CH₃⁸⁺ as a square: a lower bound from the local energy, built term by term

An electron moves around these fixed nuclei, with positions (x, y, z) in bohr:
  1: charge 6 at (0.005, 0.005, 0)
  2: charge 1 at (−0.495, 0.005, 0)
  3: charge 1 at (−0.495, −0.495, 0)
  4: charge 1 at (0.005, −0.495, 0)
E is the ground-state energy. In atomic units, without the constant repulsion between the nuclei, H = −∇²/2 + V, where V is the sum over the nuclei of −(charge)/(distance from the nucleus). Write Δ for ∇².
A variational calculation with many Gaussians gives E ≈ −23.468 (computed). The task is to prove a lower bound without a basis set.

Terms that are alike share a coefficient, and are written as sums:
  Σ is over all the nuclei
  Σ_A is over nucleus 1
  Σ_B is over nuclei 2 and 4
  Σ_C is over nucleus 3
  Σ_K is over the pairs (1, 2) and (1, 4), 0.50 apart
  Σ_L is over the pairs (2, 3) and (4, 3), 0.50 apart
  Σ_M is over the pair (1, 3), 0.71 apart
  Σ_N is over the pair (2, 4), 0.71 apart
  Σ_U is over the triple (1, 2, 4)
Inside a sum, a, b and d are the electron's distances from the first, second and third nucleus. So |∇a| = 1 and Δa = 2/a, and c = ∇a·∇b is the cosine of the angle between the directions to the two nuclei. Also r² = x² + y² + z².

The local energy of φ = exp(−S) is
  W = Hφ/φ = V + ΔS/2 − |∇S|²/2.
For any state ψ, integration by parts gives ⟨ψ|H − W|ψ⟩ = ∫|∇ψ − ψ∇φ/φ|²/2 ≥ 0, so E ≥ inf W (Barta's inequality). Here S must be finite inside the region. It may have cusps, but no kink across a surface, which would add a delta function to W. W is concave in the coefficients of S, so optimizing them is a convex problem with one constraint for each configuration, and only a few constraints are active. Adding a multiple of f to S changes W at the rate Δf/2 − ∇S·∇f. It can raise the best bound by at most its coefficient times the sum of these rates, weighted by the active constraints' Lagrange multipliers. Limits are for ε → 0⁺. Where W diverges, the constraint is that its leading coefficient is not negative, and the rates are those of that coefficient. The rates use the printed coefficients. Multipliers and optimized values are only computed. The multipliers add up to 1, apart from those where W diverges, and negligible ones are left out. “Proved” means that W ≥ the bound was verified for all configurations by interval arithmetic on boxes, with 1/r as a coordinate far away, and with each pole bounded through its coefficient. Proved bounds are rounded down, and the gaps and their percentages come from the bounds and E as printed.

Start with S = α Σ_A(a) + β Σ_B(a) + γ Σ_C(a), a product of orbitals on all the nuclei. W's poles at the nuclei must not be negative, so α ≥ 6, β ≥ 1 and γ ≥ 1. But far away all the ∇a are parallel, so |∇S|² tends to at least 81, and the best bound is only −81/2. S needs each cusp only near its own nucleus.

Each new term comes from a scan of simple ones, with additive constants sized from the variational calculation. Every candidate in turn is added, with all the coefficients roughly optimized, and one is picked by how close its bound comes to the computed E, with a penalty for a long formula. The other candidates shown are sampled afterwards, favouring those that gain, but leaving out any that beat it or nearly tie. Pairs of the candidates shown are tried too, though some may be skipped. A pair is kept only if it looks clearly better than those tried that include the term picked and have no tiny coefficient. The search also tries dropping a term that it added earlier, or changing any additive constant in it. These tries are reported only when they are adopted.

Round 1. About 320 candidates are tried for a term δf, including these:
  f = Σ_N(ln(0.1 + ab)), Δf = Σ_N(2a/(b(0.1 + ab)) + 2b/(a(0.1 + ab)) + 2c/(0.1 + ab) − a²/(0.1 + ab)² − b²/(0.1 + ab)² − 2abc/(0.1 + ab)²).
  f = ln(Σ_A(exp(−12a)) + Σ_B(exp(−12a)) + 0.7 Σ_C(exp(−12a))).
  f = Σ_N(ln(0.05 + ab)), Δf = Σ_N(2a/(b(0.05 + ab)) + 2b/(a(0.05 + ab)) + 2c/(0.05 + ab) − a²/(0.05 + ab)² − b²/(0.05 + ab)² − 2abc/(0.05 + ab)²).
  f = ln(2 Σ_A(exp(−6a)) + Σ_B(exp(−6a)) + Σ_C(exp(−6a))).
  f = xy/(0.01 + r²), Δf = 8r²xy/(0.01 + r²)³ − 14xy/(0.01 + r²)².
  f = Σ_K(1/(a + b)), Δf = Σ_K(−2/(a(a + b)²) − 2/(b(a + b)²) + 4(1 + c)/(a + b)³).
  f = ln(30 Σ_A(exp(−3a)) + Σ_B(exp(−3a)) + Σ_C(exp(−3a))).
With all the coefficients optimized again:
  f | best δ | bound
  Σ_N(ln(0.1 + ab)) | 0.89 | −25.79
  ln(Σ_A(exp(−12a)) + Σ_B(exp(−12a)) + 0.7 Σ_C(exp(−12a))) | −0.079 | −25.29
  Σ_N(ln(0.05 + ab)) | 0.74 | −28.42
  ln(2 Σ_A(exp(−6a)) + Σ_B(exp(−6a)) + Σ_C(exp(−6a))) | −0.21 | −23.99
  xy/(0.01 + r²) | no gain (meaning under about 1% of what is left to gain)
  Σ_K(1/(a + b)) | −0.088 | −36.97
  ln(30 Σ_A(exp(−3a)) + Σ_B(exp(−3a)) + Σ_C(exp(−3a))) | −2.7 | −23.77
Keep ln(30 Σ_A(exp(−3a)) + Σ_B(exp(−3a)) + Σ_C(exp(−3a))), so that S = α Σ_A(a) + β Σ_B(a) + γ Σ_C(a) + δ ln(30 Σ_A(exp(−3a)) + Σ_B(exp(−3a)) + Σ_C(exp(−3a))).
With δ = −2.8, γ = 0.09, β = 0.03 and α = −2.17, E ≥ −23.78 is proved, which leaves a gap of 0.31 to the computed E.
At the optimum, the active constraints are:
  (1) (−0.034, −0.208, 0.166), 0.27 from nucleus 1: multiplier 0.6
  (2) (0.08, 0.08, 0), 0.11 from nucleus 1: multiplier 0.4

Round 2. About 320 candidates are tried for a term ηf, including these:
  f = Σ_K(a/(0.5 + b)), Δf = Σ_K(2/(a(0.5 + b)) − 2a/(b(0.5 + b)²) − 2c/(0.5 + b)² + 2a/(0.5 + b)³).
  f = Σ_U(abd/(a + b + d)²).
  f = Σ_N(ln(a + b)), Δf = Σ_N(2/(a(a + b)) + 2/(b(a + b)) − 2(1 + c)/(a + b)²).
  f = Σ_U(1/(a + b + d)).
  f = z²/(0.01 + r²)², Δf = 2/(0.01 + r²)² − 28z²/(0.01 + r²)³ + 24r²z²/(0.01 + r²)⁴.
With all the coefficients optimized again:
  f | rates at (1), (2) | weighted sum | best η | bound
  Σ_K(a/(0.5 + b)) | −5.2, 5.1 | −1.1 | −0.16 | −23.61
  Σ_U(abd/(a + b + d)²) | −0.27, 0.28 | −0.05 | −0.31 | −23.76
  Σ_N(ln(a + b)) | 3.9, −6.6 | −0.3 | no gain
  Σ_U(1/(a + b + d)) | −0.031, 5.5 | 2.2 | 0.093 | −23.71
  z²/(0.01 + r²)² | 96, 1900 | 820 | 0.000016 | −23.76
Keep Σ_K(a/(0.5 + b)), so that S = α Σ_A(a) + β Σ_B(a) + γ Σ_C(a) + δ ln(30 Σ_A(exp(−3a)) + Σ_B(exp(−3a)) + Σ_C(exp(−3a))) + η Σ_K(a/(0.5 + b)).
With η = −0.16, δ = −2.4, γ = 0.08, β = 0.03 and α = −0.72, E ≥ −23.617 is proved, which leaves a gap of 0.15.
At the optimum, the active constraints are:
  (1) (−0.1, −0.1, 0.19), 0.24 from nucleus 1: multiplier 0.34
  (2) (−0.13, 0.1, 0), 0.17 from nucleus 1: multiplier 0.33
  (3) (0.067, 0.067, 0), 0.088 from nucleus 1: multiplier 0.21
  (4) (0.11, −0.76, 0), 0.29 from nucleus 4: multiplier 0.12

Round 3. About 320 candidates are tried for a term ζf, including these:
  f = Σ_C(ln(0.2 + a)), Δf = Σ_C(2/(a(0.2 + a)) − 1/(0.2 + a)²).
  f = ln(Σ(exp(−6a))), for which, with m for the sum, ∇m = Σ((−6 exp(−6a))∇a), Δm = Σ((36 − 12/a) exp(−6a)) and Δf = Δm/m − |∇m|²/m².
  f = Σ_M(ln(a + b)), Δf = Σ_M(2/(a(a + b)) + 2/(b(a + b)) − 2(1 + c)/(a + b)²).
  f = Σ_L((a − b)²), Δf = Σ_L(12 − 4a/b − 4b/a − 4c).
  f = Σ_N(ln(a + b)).
With all the coefficients optimized again:
  f | rates at (1), (2), (3), (4) | weighted sum | best ζ | bound
  Σ_C(ln(0.2 + a)) | 3.3, 0.18, −5.6, −3.4 | −0.40 | −0.050 | −23.598
  ln(Σ(exp(−6a))) | 11.5, 2.62, −24.1, 18.3 | 1.9 | 0.025 | −23.584
  Σ_M(ln(a + b)) | 0.94, −0.40, −2.5, −5.9 | −1.0 | −0.074 | −23.575
  Σ_L((a − b)²) | 2.60, −1.74, −0.860, −0.371 | 0.085 | no gain
  Σ_N(ln(a + b)) | 2.8, 2.2, −6.5, −7.2 | −0.55 | −0.021 | −23.603
Keep Σ_M(ln(a + b)), so that S = α Σ_A(a) + β Σ_B(a) + γ Σ_C(a) + δ ln(30 Σ_A(exp(−3a)) + Σ_B(exp(−3a)) + Σ_C(exp(−3a))) + η Σ_K(a/(0.5 + b)) + ζ Σ_M(ln(a + b)).
With ζ = −0.07, η = −0.12, δ = −2.4, γ = 0.207, β = 0.009 and α = −0.72, E ≥ −23.581 is proved, which leaves a gap of 0.11.
At the optimum, the active constraints are:
  (1) (0.093, 0.093, 0), 0.12 from nucleus 1: multiplier 0.42
  (2) (−0.12, −0.12, 0), 0.18 from nucleus 1: multiplier 0.31
  (3) (0.1, −0.19, 0), 0.22 from nucleus 1: multiplier 0.15
  (4) (−0.73, 0.19, 0), 0.30 from nucleus 2: multiplier 0.12

Round 4. About 320 candidates are tried for a term κf, including these:
  f = 1/Σ(a), for which, with m for the sum, ∇m = Σ((1)∇a), Δm = Σ(2/a) and Δf = 2|∇m|²/m³ − Δm/m².
  f = Σ_L(b/(0.2 + a)), Δf = Σ_L(2/(b(0.2 + a)) − 2b/(a(0.2 + a)²) − 2c/(0.2 + a)² + 2b/(0.2 + a)³).
  f = z²/(0.1 + r²), Δf = 2/(0.1 + r²) − 14z²/(0.1 + r²)² + 8r²z²/(0.1 + r²)³.
  f = ln(0.7 Σ_A(exp(−8a)) + Σ_B(exp(−8a)) + Σ_C(exp(−8a))).
  f = ln(0.1 + r²), Δf = 6/(0.1 + r²) − 4r²/(0.1 + r²)².
  f = Σ_M(1/(a² + b²)), Δf = Σ_M(−12/(a² + b²)² + 8a²/(a² + b²)³ + 8b²/(a² + b²)³ + 16abc/(a² + b²)³).
  f = Σ_K(ln(a² + b²)), Δf = Σ_K(12/(a² + b²) − 4a²/(a² + b²)² − 4b²/(a² + b²)² − 8abc/(a² + b²)²).
With all the coefficients optimized again:
  f | rates at (1), (2), (3), (4) | weighted sum | best κ | bound
  1/Σ(a) | 3.5, −7.6, −0.23, 2.6 | −0.61 | −0.050 | −23.551
  Σ_L(b/(0.2 + a)) | −3.2, 12, −8.7, 4.9 | 1.7 | 0.019 | −23.549
  z²/(0.1 + r²) | 8.5, 7.8, 6.8, 1.5 | 7.2 | 0.0043 | −23.546
  ln(0.7 Σ_A(exp(−8a)) + Σ_B(exp(−8a)) + Σ_C(exp(−8a))) | −10, 9.3, 11, 22 | 3.0 | 0.0072 | −23.559
  ln(0.1 + r²) | 8.9, 5.4, −0.74, −12 | 3.9 | 0.0064 | −23.559
  Σ_M(1/(a² + b²)) | 23, −85, 3.4, 13 | −15 | −0.0026 | −23.540
  Σ_K(ln(a² + b²)) | −23, 50, 25, −28 | 6.2 | 0.0054 | −23.551
Keep Σ_M(1/(a² + b²)), so that S = α Σ_A(a) + β Σ_B(a) + γ Σ_C(a) + δ ln(30 Σ_A(exp(−3a)) + Σ_B(exp(−3a)) + Σ_C(exp(−3a))) + η Σ_K(a/(0.5 + b)) + ζ Σ_M(ln(a + b)) + κ Σ_M(1/(a² + b²)).
With κ = −0.0026, ζ = −0.09, η = −0.1, δ = −2.46, γ = 0.183, β = 0.03 and α = −0.9159, E ≥ −23.542 is proved, which leaves a gap of 0.074.
At the optimum, the active constraints are:
  (1) (0.2, −0.17, 0), 0.26 from nucleus 1: multiplier 0.42
  (2) (−0.08, −0.14, 0.16), 0.23 from nucleus 1: multiplier 0.29
  (3) (0.093, 0.093, 0), 0.12 from nucleus 1: multiplier 0.15
  (4) (−0.72, 0.2, 0), 0.30 from nucleus 2: multiplier 0.09
  (5) (−0.11, −0.11, 0), 0.16 from nucleus 1: multiplier 0.05
  (6) (0.005 + ε, 0.005, 0), on nucleus 1: εW → α − 2.94δ + 2η + 1.41ζ − 6 (to three digits), multiplier 1.5

Round 5. About 310 candidates are tried for a term νf, including these:
  f = Σ_A(√(0.01 + a²)), Δf = Σ_A(3/√(0.01 + a²) − a²/((0.01 + a²)√(0.01 + a²))).
  f = Σ_K(b/(0.5 + a)), Δf = Σ_K(2/(b(0.5 + a)) − 2b/(a(0.5 + a)²) − 2c/(0.5 + a)² + 2b/(0.5 + a)³).
  f = ln(Σ_A(exp(−5a)) + 0.1 Σ_B(exp(−5a)) + Σ_C(exp(−5a))).
  f = ln(Σ_A(exp(−6a)) + 0.1 Σ_B(exp(−6a)) + Σ_C(exp(−6a))).
  f = Σ_M((a − b)⁴), Δf = Σ_M(8(a − b)³/a − 8(a − b)³/b + 24(1 − c)(a − b)²).
  f = Σ_U(1/(a + b + d)).
  f = ln(Σ_A(exp(−5a)) + 0.2 Σ_B(exp(−5a)) + Σ_C(exp(−5a))).
With all the coefficients optimized again:
  f | rates at (1), (2), (3), (4), (5), (6) | weighted sum | best ν | bound
  Σ_A(√(0.01 + a²)) | −1.8, −0.97, 2.6, −4.9, 1.3, 0 | −1.0 | −0.012 | −23.533
  Σ_K(b/(0.5 + a)) | 4.4, 11, −15, −2.4, 19, −4.0 | −2.5 | −0.0061 | −23.532
  ln(Σ_A(exp(−5a)) + 0.1 Σ_B(exp(−5a)) + Σ_C(exp(−5a))) | 11.7, 7.42, −7.03, 19.1, −1.74, −4.78 | 0.47 | 0.030 | −23.526
  ln(Σ_A(exp(−6a)) + 0.1 Σ_B(exp(−6a)) + Σ_C(exp(−6a))) | 14.2, 10.2, −9.23, 22.3, −0.991, −5.86 | 0.70 | 0.023 | −23.523
  Σ_M((a − b)⁴) | 2.3, 2.8, −9.7, 0.0022, 5.0, −1.4 | −1.5 | −0.014 | −23.527
  Σ_U(1/(a + b + d)) | 3.6, −1.2, 6.0, 3.9, −12, −1.0 | 0.32 | 0.014 | −23.538
  ln(Σ_A(exp(−5a)) + 0.2 Σ_B(exp(−5a)) + Σ_C(exp(−5a))) | 11.5, 7.28, −6.52, 17.8, −1.66, −4.71 | 0.42 | 0.040 | −23.524
Keep ln(Σ_A(exp(−6a)) + 0.1 Σ_B(exp(−6a)) + Σ_C(exp(−6a))), so that S = α Σ_A(a) + β Σ_B(a) + γ Σ_C(a) + δ ln(30 Σ_A(exp(−3a)) + Σ_B(exp(−3a)) + Σ_C(exp(−3a))) + η Σ_K(a/(0.5 + b)) + ζ Σ_M(ln(a + b)) + κ Σ_M(1/(a² + b²)) + ν ln(Σ_A(exp(−6a)) + 0.1 Σ_B(exp(−6a)) + Σ_C(exp(−6a))).
With ν = 0.023, κ = −0.0032, ζ = −0.1, η = −0.083, δ = −2.67, γ = 0.191, β = 0.0246 and α = −1.419, E ≥ −23.527 is proved, which leaves a gap of 0.059.
At the optimum, the active constraints with the largest multipliers, apart from those where W diverges, are:
  (1) (−0.14, 0.19, 0), 0.24 from nucleus 1: multiplier 0.49
  (2) (−0.1, −0.1, 0.17), 0.23 from nucleus 1: multiplier 0.14
  (3) (0.1, 0.1, 0), 0.13 from nucleus 1: multiplier 0.13
  (4) (−0.09, −0.09, 0), 0.13 from nucleus 1: multiplier 0.11

Round 6. Try other constants in the term Σ_K(a/(0.5 + b)), written as Σ_K(a/(k + b)):
  k = 0.1: −23.548
  k = 0.2: −23.540
  k = 1: −23.512
  k = 3: −23.531
Keep k = 1, so that S = α Σ_A(a) + β Σ_B(a) + γ Σ_C(a) + δ ln(30 Σ_A(exp(−3a)) + Σ_B(exp(−3a)) + Σ_C(exp(−3a))) + η Σ_K(a/(1 + b)) + ζ Σ_M(ln(a + b)) + κ Σ_M(1/(a² + b²)) + ν ln(Σ_A(exp(−6a)) + 0.1 Σ_B(exp(−6a)) + Σ_C(exp(−6a))).
With ν = 0.024, κ = −0.0032, ζ = −0.094, η = −0.21, δ = −2.68, γ = 0.18, β = 0.0264 and α = −1.337, E ≥ −23.514 is proved, which leaves a gap of 0.046.

So far, S = −1.337 Σ_A(a) + 0.0264 Σ_B(a) + 0.18 Σ_C(a) − 2.68 ln(30 Σ_A(exp(−3a)) + Σ_B(exp(−3a)) + Σ_C(exp(−3a))) − 0.21 Σ_K(a/(1 + b)) − 0.094 Σ_M(ln(a + b)) − 0.0032 Σ_M(1/(a² + b²)) + 0.024 ln(Σ_A(exp(−6a)) + 0.1 Σ_B(exp(−6a)) + Σ_C(exp(−6a)))
gives E ≥ −23.514. The gap is 0.20% of the binding energy, −E.

The search went further. Those steps are left out, as each gained little or was not proved, but they did lead to a better bound. The best one proved is E ≥ −23.507, which leaves a gap of 0.039, and comes from
  S = −1.414 Σ_A(a) − 0.0307 Σ_B(a) + 0.171 Σ_C(a) − 2.7 ln(30 Σ_A(exp(−3a)) + Σ_B(exp(−3a)) + Σ_C(exp(−3a))) − 0.198 Σ_K(a/(1 + b)) − 0.097 Σ_M(ln(a + b)) − 0.0035 Σ_M(1/(a² + b²)) + 0.023 ln(Σ_A(exp(−6a)) + 0.1 Σ_B(exp(−6a)) + Σ_C(exp(−6a))) + 0.07 Σ_B(√(0.05 + a²)).